Rotating before bounding: a cluster–Ising model on an open chain of three sites

Each site has a spin ½ with Pauli matrices X, Y, Z, and a string is a product of these. Enclose the lowest eigenvalue E₀ of
  (a) H = −2X₁Z₂ − Z₁X₂Z₃ − 2Z₂X₃ − 2Z₁Z₂ − 3Z₂Z₃
  (b) H = −X₁Z₂ − Z₁X₂Z₃ − Z₂X₃ + 2X₁X₂ + 2X₂X₃
  (c) H = −2X₁Z₂ − 2Z₁X₂Z₃ − 2Z₂X₃ − 3Z₁Z₂ − 3Z₂Z₃

Bounds, including intermediate ones, are rounded outwards (lower ones down, upper ones up). Percentages come from the rounded numbers as printed.

(a) A sum Σ aP of mutually anticommuting strings squares to Σ a², so it is at least −√(Σ a²). Splitting the terms into such groups,
  −2X₁Z₂ − 2Z₁Z₂ ≥ −√(4 + 4) = −2√2
  −2Z₂X₃ − 3Z₂Z₃ ≥ −√(4 + 9) = −√13
  −Z₁X₂Z₃ ≥ −1
and E₀ ≥ −1 − 2√2 − √13 ≥ −7.4340.

A unitary U = exp(iθG/2) keeps the spectrum but changes this bound, so G and θ can be chosen to improve it. A string P that anticommutes with G becomes U†PU = cP + i·sPG, where c = cos θ and s = sin θ. G = Z₁Y₂ with c = 0.96, s = −0.28 sends
  −Z₁X₂Z₃ → −0.96Z₁X₂Z₃ − 0.28Z₂Z₃, −2Z₂X₃ → −1.92Z₂X₃ + 0.56Z₁X₂X₃, −2Z₁Z₂ → −1.92Z₁Z₂ + 0.56X₂, −3Z₂Z₃ → −2.88Z₂Z₃ + 0.84Z₁X₂Z₃
and gives H′ = −2X₁Z₂ − 0.12Z₁X₂Z₃ − 3.16Z₂Z₃ − 1.92Z₂X₃ + 0.56Z₁X₂X₃ − 1.92Z₁Z₂ + 0.56X₂.

Grouping again,
  0.56X₂ − 1.92Z₂X₃ − 3.16Z₂Z₃ ≥ −3.74
  −2X₁Z₂ − 1.92Z₁Z₂ ≥ −2.773
  0.56Z₁X₂X₃ − 0.12Z₁X₂Z₃ ≥ −0.573
so E₀ ≥ −7.086.

For an upper bound, use the original H and take the state (unnormalized, with Z = 1 on ↑):
  5|↑↑↑⟩ + 2|↑↑↓⟩ + |↑↓↑⟩ − 2|↑↓↓⟩ + 2|↓↑↑⟩ + |↓↑↓⟩ − 2|↓↓↑⟩ + 5|↓↓↓⟩ on sites 1, 2 and 3, with ⟨X₁Z₂⟩ = ⟨Z₁Z₂⟩ = ⟨Z₂X₃⟩ = ⟨Z₂Z₃⟩ = 12/17, ⟨Z₁X₂Z₃⟩ = 9/17
This gives ⟨H⟩ = −2·(12/17) − 9/17 − 2·(12/17) − 2·(12/17) − 3·(12/17) = −117/17 ≤ −6.8823.

Hence −7.086 ≤ E₀ ≤ −6.8823, a gap of 3.0% of the trial energy's depth below the spectrum's mean (at 0). Numerically (uncertified) E₀ ≈ −6.9190, so the lower bound has 82% of the slack.

(b) Grouping the terms,
  2X₁X₂ − X₁Z₂ ≥ −√(4 + 1) = −√5
  2X₂X₃ − Z₂X₃ ≥ −√(4 + 1) = −√5
  −Z₁X₂Z₃ ≥ −1
and E₀ ≥ −1 − 2√5 ≥ −5.4722.

G = Y₂ with c = 0.96, s = −0.28 sends
  −X₁Z₂ → −0.96X₁Z₂ + 0.28X₁X₂, −Z₁X₂Z₃ → −0.96Z₁X₂Z₃ − 0.28Z₁Z₂Z₃, −Z₂X₃ → −0.96Z₂X₃ + 0.28X₂X₃, 2X₁X₂ → 1.92X₁X₂ + 0.56X₁Z₂, 2X₂X₃ → 1.92X₂X₃ + 0.56Z₂X₃
and gives H′ = −0.4X₁Z₂ + 2.2X₁X₂ − 0.96Z₁X₂Z₃ − 0.28Z₁Z₂Z₃ − 0.4Z₂X₃ + 2.2X₂X₃.

Grouping again,
  2.2X₁X₂ − 0.4X₁Z₂ ≥ −2.237
  2.2X₂X₃ − 0.96Z₁X₂Z₃ ≥ −2.401
  −0.4Z₂X₃ − 0.28Z₁Z₂Z₃ ≥ −0.489
so E₀ ≥ −5.127.

For an upper bound, use the original H and take the state:
  3|↑↑↑⟩ + |↑↑↓⟩ + |↑↓↑⟩ − 3|↑↓↓⟩ + |↓↑↑⟩ + 3|↓↑↓⟩ − 3|↓↓↑⟩ + |↓↓↓⟩ on sites 1, 2 and 3, with ⟨X₁X₂⟩ = ⟨X₂X₃⟩ = −4/5, ⟨X₁Z₂⟩ = ⟨Z₂X₃⟩ = ⟨Z₁X₂Z₃⟩ = 3/5
This gives ⟨H⟩ = −3/5 − 3/5 − 3/5 + 2·(−4/5) + 2·(−4/5) = −5.

Hence −5.127 ≤ E₀ ≤ −5, a gap of 2.5% of the trial energy's depth below the spectrum's mean (at 0). Numerically E₀ ≈ −5.0000, so the lower bound has all of the slack.

(c) Grouping the terms,
  −3Z₁Z₂ − 2Z₁X₂Z₃ ≥ −√(9 + 4) = −√13
  −2Z₂X₃ − 3Z₂Z₃ ≥ −√(4 + 9) = −√13
  −2X₁Z₂ ≥ −2
and E₀ ≥ −2 − 2√13 ≥ −9.2112.

G = Z₁Y₂ with c = 0.6, s = 0.8 sends
  −2Z₁X₂Z₃ → −1.2Z₁X₂Z₃ + 1.6Z₂Z₃, −2Z₂X₃ → −1.2Z₂X₃ − 1.6Z₁X₂X₃, −3Z₁Z₂ → −1.8Z₁Z₂ − 2.4X₂, −3Z₂Z₃ → −1.8Z₂Z₃ − 2.4Z₁X₂Z₃
and gives H′ = −2X₁Z₂ − 3.6Z₁X₂Z₃ − 0.2Z₂Z₃ − 1.2Z₂X₃ − 1.6Z₁X₂X₃ − 1.8Z₁Z₂ − 2.4X₂.
G = X₁Y₂ with c = 0.6, s = −0.8 sends
  −2X₁Z₂ → −1.2X₁Z₂ + 1.6X₂, −0.2Z₂Z₃ → −0.12Z₂Z₃ + 0.16X₁X₂Z₃, −1.2Z₂X₃ → −0.72Z₂X₃ + 0.96X₁X₂X₃, −2.4X₂ → −1.44X₂ − 1.92X₁Z₂
and gives H″ = −3.12X₁Z₂ + 0.16X₂ − 3.6Z₁X₂Z₃ − 0.12Z₂Z₃ + 0.16X₁X₂Z₃ − 0.72Z₂X₃ + 0.96X₁X₂X₃ − 1.6Z₁X₂X₃ − 1.8Z₁Z₂.

Grouping again,
  0.16X₂ − 0.72Z₂X₃ − 0.12Z₂Z₃ ≥ −0.748
  −3.12X₁Z₂ + 0.96X₁X₂X₃ + 0.16X₁X₂Z₃ ≥ −3.269
  −1.8Z₁Z₂ − 1.6Z₁X₂X₃ − 3.6Z₁X₂Z₃ ≥ −4.332
so E₀ ≥ −8.349.

For an upper bound, use the original H and take the state:
  7|↑↑↑⟩ + 3|↑↑↓⟩ + 2|↑↓↑⟩ − 3|↑↓↓⟩ + 3|↓↑↑⟩ + 2|↓↑↓⟩ − 3|↓↓↑⟩ + 7|↓↓↓⟩ on sites 1, 2 and 3, with ⟨X₁Z₂⟩ = ⟨Z₂X₃⟩ = 54/71, ⟨Z₁Z₂⟩ = ⟨Z₂Z₃⟩ = 45/71, ⟨Z₁X₂Z₃⟩ = 46/71
This gives ⟨H⟩ = −2·(54/71) − 2·(46/71) − 2·(54/71) − 3·(45/71) − 3·(45/71) = −578/71 ≤ −8.1408.

Hence −8.349 ≤ E₀ ≤ −8.1408, a gap of 2.6% of the trial energy's depth below the spectrum's mean (at 0). Numerically E₀ ≈ −8.1491, so the lower bound has 96% of the slack.